Delsarte–Yudin bounds for 35 particles on the sphere S² with the soft-core repulsion 1/(1 + (r/0.6)³)

N = 35 classical particles lie on the unit sphere in ℝ³, and r is the chord between two. The energy E sums 1/(1 + (r/0.6)³) over all 595 pairs, and E₀ is its minimum. Particles may coincide.

Bounds are rounded outwards (lower ones down, upper ones up). Gaps and the slack on the trial come from the printed bounds.

Write 1/(1 + (r/0.6)³) as f(t), with t = x·y = 1 − r²/2. The zonal polynomials of S² are P₁ = t, P₂ = (3t² − 1)/2, P₃ = (5t³ − 3t)/2, P₄ = (35t⁴ − 30t² + 3)/8, P₅ = (63t⁵ − 70t³ + 15t)/8, … By the addition theorem, each structure factor S_k = 1 + (2/35) Σ_pairs P_k(t) is a sum of squares. For h = Σ c_k P_k,
E = 612.5 c₀ − 17.5 h(1) + Σ_pairs (f − h) + 17.5 Σ_(k≥1) c_k S_k,
so E₀ ≥ 612.5 c₀ − 17.5 h(1) if h ≤ f and c₁, c₂, … ≥ 0. Numerically f = 0.164 + 0.281 P₁ + 0.253 P₂ + 0.179 P₃ + 0.106 P₄ + 0.0521 P₅ + 0.0178 P₆ − 0.000683 P₇ − 0.00864 P₈ − 0.0106 P₉ + … The negative P₇ term rules out h = f.

Linear programs find h, and interval arithmetic proves h ≤ f. The dual optimum (uncertified) gives a particle w partners at each contact point t, and its first negative S_k shows the least degree worth trying next.
degree | t (w) with w ≥ 0.01 | f(t) | lower bound | next S_k ≤ −0.002 (k ≤ 30) | seconds
1 | −0.029 (34) | 0.068 | 40.5 | S₂ = −16 | 0.05
2 | −1 (8.5), 0.293 (25.5) | 0.026, 0.114 | 54.7 | S₃ = −17 | 0.06
3 | −0.592 (16.9), 0.527 (17.1) | 0.037, 0.19 | 67.7 | S₄ = −11 | 0.07
4 | −1 (3.7), −0.316 (17.3), 0.633 (13) | 0.026, 0.048, 0.256 | 74.31 | S₅ = −12 | 0.05
5 | −0.784 (9.3), −0.041 (14.9), 0.71 (9.7) | 0.031, 0.067, 0.328 | 78.63 | S₆ = −8.4 | 0.08
7 | −0.913 (4), −0.53 (9.2), 0.084 (11.5), 0.685 (8.7), 1 (0.6) | 0.028, 0.039, 0.08, 0.302, 1 | 80.685 | S₁₀ = −3.7 | 0.07
10 | −1 (0.84), −0.85 (4.1), −0.497 (8.6), 0.094 (11.2), 0.687 (8.6), 1 (0.59) | 0.026, 0.029, 0.04, 0.081, 0.304, 1 | 80.693 | S₁₁ = −4.8 | 0.1
14 | −0.975 (2), …, −0.058 (6.8), 0.168 (6), 0.682 (8.7), 1 (0.62) | 0.027, …, 0.066, 0.091, 0.299, 1 | 80.722 | S₂₀ = −0.14 | 0.09
30 | −0.976 (1.9), …, −0.001 (2.3), 0.171 (5.6), 0.682 (8.7), 1 (0.63) | 0.027, …, 0.071, 0.092, 0.299, 1 | 80.722 | – | 0.1

The best of 300 descents puts the particles on 24 sites, to within r = 0.02: 11 sites holding 2 and 13 sites holding 1. Between sites t runs from −0.999 to 0.844. Its S_k start 0.0016, 0.0089, 0.0091, 0.011, 0.019, 0.38, 3.0, 3.4, 2.5. Its verified energy gives 80.722 ≤ E₀ ≤ 81.413. Random positions average 97.59, so the correlation energy (the amount that the upper bound saves) is 16.18. Relative to the correlation energy, the gap is 253% at degree 1, 165% at 2, 85% at 3, 44% at 4, 17% at 5, 4.5% at 7, 4.4% at 10, 4.3% at 14 and 4.3% at 30.

A short certificate is exactly
h = 0.16026 + 0.2716 P₁ + 0.2403 P₂ + 0.1662 P₃ + 0.0958 P₄ + 0.0456 P₅ + 0.0166 P₆ + 0.0036 P₇,
with h ≤ f proved on 29 subintervals. It has h(1) = 0.99996 against f(1) = 1, so E₀ ≥ 80.659. Its slack on the trial is 0.754. From unrounded values, the S_k supply 54.2% of that, including S₂ (5.0%), S₃ (3.5%), S₄ (2.5%), S₆ (14.7%) and S₇ (25.5%). The table shares out the rest, assigning the trial's pairs to the nearest local minimum of f − h.
t | P₁, P₂, P₃, P₄, P₅, P₆, P₇ | f | h | pairs | share of slack
−0.916 | −0.916, 0.759, −0.547, 0.309, −0.071, −0.138, 0.296 | 0.02799 | 0.02788 | 102 | 2.2%
−0.504 | −0.504, −0.119, 0.436, −0.295, −0.081, 0.321, −0.231 | 0.03976 | 0.03976 | 141 | 1.9%
0.077 | 0.077, −0.491, −0.114, 0.353, 0.14, −0.274, −0.16 | 0.07929 | 0.07924 | 183 | 7.1%
0.684 | 0.684, 0.202, −0.226, −0.422, −0.339, −0.073, 0.197 | 0.30066 | 0.30062 | 156 | 29.9%
1 | 1, 1, 1, 1, 1, 1, 1 | 1.00000 | 0.99996 | 13 | 4.7%

The same h gives E₀ ≥ 0.08013N² − 0.49998N for every N.
N | lower | trial's sites × occupancy | upper
33 | 70.762 | 33×1 | 71.492
34 | 75.630 | 9×2 + 16×1 | 76.421
35 | 80.659 | 11×2 + 13×1 | 81.413
36 | 85.849 | 13×2 + 10×1 | 86.560
37 | 91.198 | 15×2 + 7×1 | 91.849

Must particles come close? If all pairs have r ≥ r₀, h ≤ f is only needed there, and degree 30 gives E ≥ 80.897 for r₀ = 0.1, E ≥ 81.221 for r₀ = 0.2 and E ≥ 81.440 for r₀ = 0.3. The last exceeds the upper bound, so every ground state has a pair with r < 0.3.